Building the Kantorovich potential of three electrons on 7 sites of a honeycomb lattice

A finite lattice model has three electrons, at most one per site. Along two unit vectors at 60°, the sites are A (0,0), B (2,0), C (0,1), D (1,1), E (4,1), F (1,2), G (2,2):

  A   B
   C D     E
      F G

The Coulomb pair energy 120/r is rounded to w = 120, 69, 60, 45, 40, 35, 30, 26 at squared distances r² = 1, 3, 4, 7, 9, 12, 16, 21. The mean occupations are ρ = A 0.2, B 0.5, C 0.5, D 0.9, E 0.2, F 0.5, G 0.2. A plan is a mixture of configurations (lists of occupied sites) with these means, and V is the least mean repulsion of any plan. No quantum state with these occupations has less.

The pair energies are
   B   C   D  E   F   G
A 60 120  69 26  45  35
B     69 120 45  69  60
C        120 30  69  45
D            40 120  69
E                45  69
F                   120

Given any potential u on the sites, call a configuration's repulsion minus its sum of u its net energy. If c is the lowest of the 35 net energies, averaging gives V ≥ c + Σ u_i ρ_i. Start from the Hartree potential Σ_{j≠i} w_ij ρ_j, rounded: u = A 187, B 210, C 216, D 216, E 115, F 219, G 195. The lowest is BCG, with c = 174 − 210 − 216 − 195 = −447, so V ≥ −447 + 616.3 = 169.3.

If every lowest configuration has at most k electrons in a set S, but ρ(S) > k, raising u on S by δ gains δ(ρ(S) − k), until a fuller configuration ties. Each step scans many sets for an S with a large gain. It lists the configurations that are lowest, then one that ties with them soonest and its present net energy.
1. S = BD has ρ = 1.4 but gets 1 from BCG. BDG has 2 there, at 249 − 210 − 216 − 195 = −372, so δ = 75. Now u = (187, 285, 216, 291, 115, 219, 195), c = −522, V ≥ 199.3.
2. S = CDE has ρ = 1.6 but gets 1 from BCG, BDG. BDE has 2 there, at 205 − 285 − 291 − 115 = −486, so δ = 36. Now u = (187, 285, 252, 327, 151, 219, 195), c = −558, V ≥ 220.9.
3. S = DF has ρ = 1.4 but gets at most 1 from BCG, BDE, BDG. BDF has 2 there, at 309 − 285 − 327 − 219 = −522, so δ = 36. Now u = (187, 285, 252, 363, 151, 255, 195), c = −594, V ≥ 235.3.
4. S = ACDEFG has ρ = 2.5 but gets 2 from BDE, BDF, BDG. CDE has 3 there, at 190 − 252 − 363 − 151 = −576, so δ = 18. Now u = (205, 285, 270, 381, 169, 273, 213), c = −630, V ≥ 244.3.
5. S = ACF has ρ = 1.2 but gets at most 1 from BDE, BDF, BDG, CDE, CDG. ADF has 2 there, at 234 − 205 − 381 − 273 = −625, so δ = 5. Now u = (210, 285, 275, 381, 169, 278, 213), c = −635, V ≥ 245.3.
6. S = ABC has ρ = 1.2 but gets 1 from ADF, BDF, CDE, CDG. BCD has 2 there, at 309 − 285 − 275 − 381 = −632, so δ = 3. Now u = (213, 288, 278, 381, 169, 278, 213), c = −638, V ≥ 245.9.
7. S = ABEG has ρ = 1.1 but gets 1 from ADF, BCD, BDF, CDE, CDG. ADG has 2 there, at 173 − 213 − 381 − 213 = −634, so δ = 4. Now u = (217, 292, 278, 381, 173, 278, 217), c = −642, V ≥ 246.3.
8. S = ABCEFG has ρ = 2.1 but gets 2 from ADF, ADG, BCD, BDF, CDE, CDG. BCF has 3 there, at 207 − 292 − 278 − 278 = −641, so δ = 1. Now u = (218, 293, 279, 381, 174, 279, 218), c = −644, V ≥ 246.4.

The lowest configurations can now be mixed into ρ, and such a plan attains the bound:
probability | configuration | repulsion | sum of u
0.3 | BDF | 120 + 69 + 120 = 309 | 953
0.2 | CDE | 120 + 30 + 40 = 190 | 834
0.1 | ADF | 69 + 45 + 120 = 234 | 878
0.1 | ADG | 69 + 35 + 69 = 173 | 817
0.1 | BCD | 69 + 120 + 120 = 309 | 953
0.1 | BCF | 69 + 69 + 69 = 207 | 851
0.1 | CDG | 120 + 45 + 69 = 234 | 878
Hence V = 0.3·309 + 0.2·190 + 0.1·234 + 0.1·173 + 0.1·309 + 0.1·207 + 0.1·234 = 246.4, which is 61.59 below the mean field, Σ_{i<j} w_ij ρ_i ρ_j = 307.99. Relative to that 61.59, the gap was 125% initially, 41% after step 2, 3.4% after step 4, 0.81% after step 6 and 0.16% after step 7.

Other starting points would have given:
trial potential | u, rounded | lowest | V ≥ | gap
zero | 0, 0, 0, 0, 0, 0, 0 | AEF | 116 | 212%
the Fermi–Amaldi potential, 2/3 of Σ_{j≠i} w_ij ρ_j | 125, 140, 144, 144, 77, 146, 130 | ABG, BCG | 171 | 122%
the potential of ρ less the one unit of charge nearest the site (its own first) | 106, 150, 156, 204, 74, 159, 115 | BCF | 217.1 | 48%